Choosing moments to bound the energy of an open chain of 6 sites in the extended Hubbard model

The six sites have one orbital each, and the five bonds are 1–2–3–4–5–6. The Hamiltonian is H = −t Σ hᵢⱼ + U Σ nᵢ↑nᵢ↓ + V Σ (nᵢ − 1)(nⱼ − 1), where hᵢⱼ = Σσ (c†ᵢσ cⱼσ + h.c.) hops along a bond. Here t = 1, U = 4 and V = 1.5 on the bonds, so energies are in units of t.

E₀ is the lowest energy of this finite lattice model with six electrons. Which of 10 families of constraints raise a lower bound on it most cheaply?

Bounds are rounded outwards (lower ones down, upper ones up), and in the table of candidates, shares between 1.5% and 2% are rounded down. Unless stated otherwise, gaps and percentages come from the printed numbers.

The one-electron levels are ±1.802, ±1.247 and ±0.445, so six free electrons close a shell below a gap of 0.890, at a total of −6.99. With the interaction, the best determinant found, which breaks spin symmetry with |n↑ − n↓| up to 0.72, gives E₀ ≤ −3.35917, and a Lanczos vector of spin 0 over 400 determinants gives E₀ ≤ −4.02152. Their difference, 0.66235, serves as the correlation energy.

A ground state makes the matrix ⟨A†B⟩ positive semidefinite for A, B in any list of operators, and has ⟨A†(Σnᵢ − 6)⟩ = 0, so the least ⟨H⟩ under these conditions is a lower bound. The first list has 1, cᵢσ, nᵢ, nᵢ↑nᵢ↓, cᵢ↑cᵢ↓, the spins Sᵢ and their adjoints. Averaging over spin rotations, particle–hole conjugation and the symmetry (1↔6, 2↔5, 3↔4) leaves 45 unknown moments, and the bound is −6.98793, which up to rounding is no better than dropping the interaction. No state has the optimal moments found. They make site 2 empty, single and double with probabilities p₀ = 0.000, p₁ = 1.000 and p₂ = 0.000, for which Cauchy–Schwarz limits √(⟨h₁₂⟩² + ⟨h₂₃⟩²) to √(8p₁)(√p₀ + √p₂) = 0.00, yet they have √(1.742² + 0.967²) = 1.99.

At site 2 the equations of motion are
  [c₂↑, H] = −c₁↑ − c₃↑ + 4n₂↓c₂↑ + φc₂↑,
  [n₂↓c₂↑, H] = 4n₂↓c₂↑ + φn₂↓c₂↑ − (n₂↓c₁↑ − S⁻₂c₁↓ + c†₁↓c₂↑c₂↓) − (n₂↓c₃↑ − S⁻₂c₃↓ + c†₃↓c₂↑c₂↓),
where φ = 1.5(n₁ − 1) + 1.5(n₃ − 1) is the potential of the other sites.
They suggest some of these 10 candidates, each taken together with adjoints, spin-rotated images and i ↔ j:
- Hubbard operators: nᵢ↓cᵢ↑ on the 6 sites
- bond hops: c†ᵢσ cⱼσ′ on the 5 bonds
- spin-dressed electrons: Sᶻᵢcⱼ↑ + S⁻ᵢcⱼ↓ on the 5 bonds
- pair-dressed holes: c†ⱼ↓cᵢ↑cᵢ↓ on the 5 bonds
- exchange operators: Sᵢ·Sⱼ on the 5 bonds
- spin twists: Sᵢ×Sⱼ on the 5 bonds
- distant spin dressings: Sᶻᵢcₖ↑ + S⁻ᵢcₖ↓ on the 4 pairs i, k two bonds apart
- distant charge dressings: nᵢcₖ↑ on the 4 pairs i, k two bonds apart
- three-site operators: the spin-½ parts of c†cc, one factor per site, on the 4 connected triples
- four-site density matrices: ρ ⪰ 0 on the 3 connected sets of four

Each round tries every candidate left. The table gives the share of the remaining gap that it closes, and in brackets the moments that it adds. Of those that close at least 2% and a third of the round's largest share, the best per added moment is kept. A row ends when its family is kept. We stop after six rounds. Figures for sets whose bounds aren't printed use unrounded values.

candidate | round 1 | round 2 | round 3 | round 4 | round 5 | round 6
Hubbard operators | 57% (12)
bond hops | 94% (32) | 85% (32)
spin-dressed electrons | 0% (23) | 8% (30) | 5% (28) | 6% (10) | 2% (10)
pair-dressed holes | 39% (18) | 1.9% (28) | 6% (24) | 0% (10) | 0% (10) | 10% (16)
exchange operators | 0% (16) | 0% (16) | 0% (26) | 0% (8) | 0% (8) | 0% (8)
spin twists | 0% (6) | 0% (6) | 0.1% (16) | 58% (5)
distant spin dressings | 0% (17) | 6% (25) | 0.1% (25) | 0% (8) | 0% (8) | 4% (14)
distant charge dressings | 0% (17) | 57% (25) | 0% (25) | 0% (8) | 0% (8) | 1.6% (14)
three-site operators | 0% (70) | 4% (86) | 27% (64) | 1.6% (41) | 0% (41) | 22% (59)
four-site density matrices | 98% (675) | 96% (666) | 91% (645)

round | added | moments | largest block | seconds for the kept set | E₀ ≥ | gap/correlation energy
1 | Hubbard operators | 57 | 6 | 0.04 | −5.28534 | 191%
2 | bond hops | 89 | 7 | 0.05 | −4.21052 | 29%
3 | four-site density matrices | 734 | 20 | 1.6 | −4.03896 | 2.6%
4 | spin twists | 739 | 20 | 1.9 | −4.02880 | 1.1%
5 | spin-dressed electrons | 749 | 20 | 1.6 | −4.02864 | 1.1%
6 | pair-dressed holes | 765 | 20 | 1.7 | −4.02791 | 0.96%

The distant charge dressings work together with the Hubbard operators: they raise the bound by under 0.001 in round 1, but by 0.720 in round 2. Once the bond hops are in, the gain from four-site density matrices falls from 1.218 to 0.17156. Leaving one family out of the final set multiplies its gap by 1.04 (Hubbard operators), 2.8 (bond hops), 16 (four-site density matrices), 2.1 (spin twists), 1.14 (spin-dressed electrons) and 1.11 (pair-dressed holes).

Here are some uncertified moments of the optima found, beside the symmetry-averaged trial state's. Some spin correlations are left out.

moment | round 1 | round 2 | round 6 | trial state
⟨n₁↑n₁↓⟩ | 0.113 | 0.108 | 0.116 | 0.115
⟨n₂↑n₂↓⟩ | 0.175 | 0.139 | 0.146 | 0.145
⟨n₃↑n₃↓⟩ | 0.180 | 0.135 | 0.144 | 0.144
⟨h₁₂⟩ | 1.520 | 1.468 | 1.542 | 1.547
⟨h₂₃⟩ | 1.075 | 0.912 | 0.769 | 0.760
⟨h₃₄⟩ | 1.390 | 1.358 | 1.441 | 1.441
⟨S₁·S₂⟩ | – | – | −0.478 | −0.481
⟨S₂·S₃⟩ | – | – | −0.139 | −0.136
⟨S₃·S₄⟩ | – | – | −0.412 | −0.414

With the multipliers checked in interval arithmetic, the families kept give −4.02791 ≤ E₀ ≤ −4.02152. For other values of V, here is the bracket with the first list and Hubbard operators, and the share of it that one more family closes.

V | 0 | 0.5 | 1 | 2 | 4
E₀ ≤ | −3.092 | −3.354 | −3.658 | −4.475 | −9.729
E₀ ≥ | −3.508 | −3.978 | −4.559 | −6.217 | −12.205
bond hops | 23% | 57% | 76% | 89% | 84%
spin-dressed electrons | 61% | 35% | 18% | 3% | 2%
pair-dressed holes | 10% | 7% | 4% | 1% | 3%
exchange operators | 0% | 0% | 0% | 0% | 0%
spin twists | 0% | 0% | 0% | 0% | 0%
distant spin dressings | 34% | 22% | 13% | 3% | 2%
distant charge dressings | 5% | 30% | 46% | 64% | 75%
three-site operators | 20% | 14% | 8% | 1% | 15%
four-site density matrices | 91% | 94% | 96% | 96% | 96%